Density-matrix conditions for a C₉H₉ radical with one heptagon in the Pariser–Parr–Pople model

The molecule is C₉H₉, with the SMILES [CH2]C1=CC(=C)C=CC=C1. Its nine carbons, numbered in that order, have one π orbital each, and the nine bonds are 1–2–3–4–5, 6–7–8–9, 2–9 and 4–6. The Hamiltonian is H = −t Σ hᵢⱼ + U Σ nᵢ↑nᵢ↓ + Σ Vᵢⱼ(nᵢ − 1)(nⱼ − 1), where hᵢⱼ = Σσ (c†ᵢσ cⱼσ + h.c.) hops along a bond. Here t = 2.4 eV and U = 11.13 eV. The geometry is idealized as flat, with bonds of 1.4 Å, regular rings and radial bonds from the rings. The last sum has each pair of atoms once. At r Å apart, Vᵢⱼ is the Mataga–Nishimoto form U/(1 + Ur/14.4) rounded to 0.01 eV, which at the shortest distances gives 5.35 eV at 1.40 Å, 3.93 eV at 2.37 Å and 3.77 eV at 2.523 Å.

We bound E₀, the lowest energy of this finite lattice model with nine π electrons and any spin, by minimizing ⟨H⟩ under conditions that every two-electron density matrix obeys. The dual solutions are verified in interval arithmetic.

Bounds are rounded outwards (lower ones down, upper ones up, after a tiny safety margin that can shift even round values). Gaps, gains and their percentages come from the printed numbers.

The Hückel levels are −5.183, −3.677, −3.310, −0.834, 0, 1.181, 2.400, 4.511 and 4.913 eV, so nine free electrons leave an open shell, with one in the orbital at 0 eV. The best determinant found gives E₀ ≤ −13.588 eV and a Lanczos vector of spin 1/2 over 15,876 determinants gives E₀ ≤ −15.600 eV, a correlation energy of 2.012 eV.

Averaged over spin rotations and the symmetry (1↔5, 2↔4, 6↔9, 7↔8), the one- and two-electron density matrices have 906 distinct entries, which fix ⟨H⟩ and are tied by ⟨Σnᵢ⟩ = 9 and ⟨c†c(Σnᵢ − 9)⟩ = 0. Condition D asks for ⟨A†A⟩ ≥ 0 for every combination A of products cc, which gives blocks of 45 singlet and 36 triplet pairs. Alone, it lets all 36 electron pairs take the ground state of two electrons with the one-body terms divided by 8, after the products of charges are expanded. That energy is at least −5.6728 eV for a singlet and −5.6328 eV for a triplet, so E₀ ≥ 136.74 + 36×(−5.6728) = −67.4808 eV. This puts 5.11 electrons in one orbital.

Q does the same for c†c†, and G for c†c less a constant, with 81 charge and 81 spin operators. T1 and T2 ask for ⟨A†A + AA†⟩ ≥ 0 with A made of ccc or of c†cc, in which three-electron terms cancel. Here their terms lie on at most two atoms or on one of the 11 connected triples. Symmetry splits the blocks further.

conditions | largest block | seconds | E₀ ≥ | gap/correlation energy
DQ | 25 | 1.1 | −30.701 | 751%
DG | 41 | 3.2 | −16.398 | 40%
DQG | 41 | 4.3 | −16.239 | 32%
DQG + T1 | 47 | 5.2 | −16.090 | 24%
DQG + T2 terms within a bond | 41 | 4.0 | −16.239 | 32%
DQG + T2 terms on any two atoms | 113 | 7.3 | −16.049 | 22%
DQG + T1 + T2 | 146 | 13 | −15.930 | 16%
DQG at Sᶻ = ½, without the spin average | 81 | 48 | −16.104 | 25%

The optima found violate the missing conditions by these lowest eigenvalues, for A with a unit vector of coefficients over distinct products of spin orbitals.

optimum | Q (singlet, triplet) | G (charge, spin) | T1 (spin ½, 3/2) | T2 (spin ½, 3/2)
D | −3.0, −3.0 | −13, −18 | −2.8, −1.2 | −9.8, −9.9
DQ | imposed | −3.2, −1.2 | −0.50, −0.50 | −3.2, −1.2
DG | −0.054, −0.015 | imposed | −0.033, −0.015 | −0.046, −0.021
DQG | imposed | imposed | −0.010, −0.012 | −0.022, −0.017
DQG + T1 | imposed | imposed | imposed | −0.025, −0.014

A most violated T2 operator at the DQG optimum has 9%, 90% and 1% of its weight on one, two and three atoms. Of the 0.309 eV that T1 and T2 gain together, T1 alone brings 48% and T2 within bonds 0%. Taking one block out of DQG lowers its unrounded bound (in eV) by 11.821 for G's charge block, 0.542 for G's spin block, 0.127 for Q's singlets, 0.116 for D's singlets, 0.009 for Q's triplets and 0.003 for D's triplets. Some of the uncertified optimal moments compare with the symmetry-averaged trial state's as follows.

moment | DQ | DQG | all five | trial state
⟨n₁⟩ | 1.000 | 1.013 | 1.010 | 1.013
⟨n₂⟩ | 1.000 | 1.004 | 1.003 | 1.006
⟨n₃⟩ | 1.000 | 0.988 | 0.992 | 0.985
⟨n₆⟩ | 1.000 | 0.992 | 0.993 | 0.990
⟨n₇⟩ | 1.000 | 0.997 | 0.998 | 0.998
⟨n₁↑n₁↓⟩ | 0.000 | 0.096 | 0.097 | 0.108
⟨n₂↑n₂↓⟩ | 0.000 | 0.157 | 0.167 | 0.172
⟨n₃↑n₃↓⟩ | 0.000 | 0.102 | 0.115 | 0.120
⟨n₆↑n₆↓⟩ | 0.000 | 0.126 | 0.136 | 0.139
⟨n₇↑n₇↓⟩ | 0.000 | 0.136 | 0.145 | 0.148
⟨h₁₂⟩ | 0.000 | 1.226 | 1.229 | 1.291
⟨h₂₃⟩ | 0.000 | 0.953 | 0.966 | 0.947
⟨h₂₉⟩ | 0.000 | 0.802 | 0.791 | 0.710
⟨h₆₇⟩ | 0.000 | 1.343 | 1.376 | 1.459
⟨h₇₈⟩ | 0.000 | 0.920 | 0.898 | 0.814
⟨S₁·S₂⟩ | 0.000 | −0.349 | −0.332 | −0.346
⟨S₂·S₃⟩ | 0.000 | −0.216 | −0.209 | −0.190
⟨S₂·S₉⟩ | 0.000 | −0.153 | −0.133 | −0.096
⟨S₆·S₇⟩ | 0.000 | −0.378 | −0.377 | −0.409
natural occupation 4 | 1.000 | 1.652 | 1.640 | 1.716
natural occupation 5 | 1.000 | 0.999 | 1.001 | 1.003
natural occupation 6 | 1.000 | 0.313 | 0.306 | 0.229

As the electron number N varies, the first three rungs give these lower bounds.

N | best determinant | trial spin | E₀ ≤ | DQ | DG | DQG | last gap/correlation energy
7 | −14.437 | 1/2 | −16.028 | −22.557 | −16.822 | −16.714 | 43%
8 | −16.558 | 0 | −18.110 | −28.453 | −19.094 | −18.941 | 54%
9 | −13.588 | 1/2 | −15.600 | −30.701 | −16.398 | −16.239 | 32%
10 | −4.986 | 0 | −6.677 | −17.289 | −8.296 | −7.558 | 52%
11 | 8.065 | 1/2 | 6.465 | −0.269 | 4.691 | 5.799 | 42%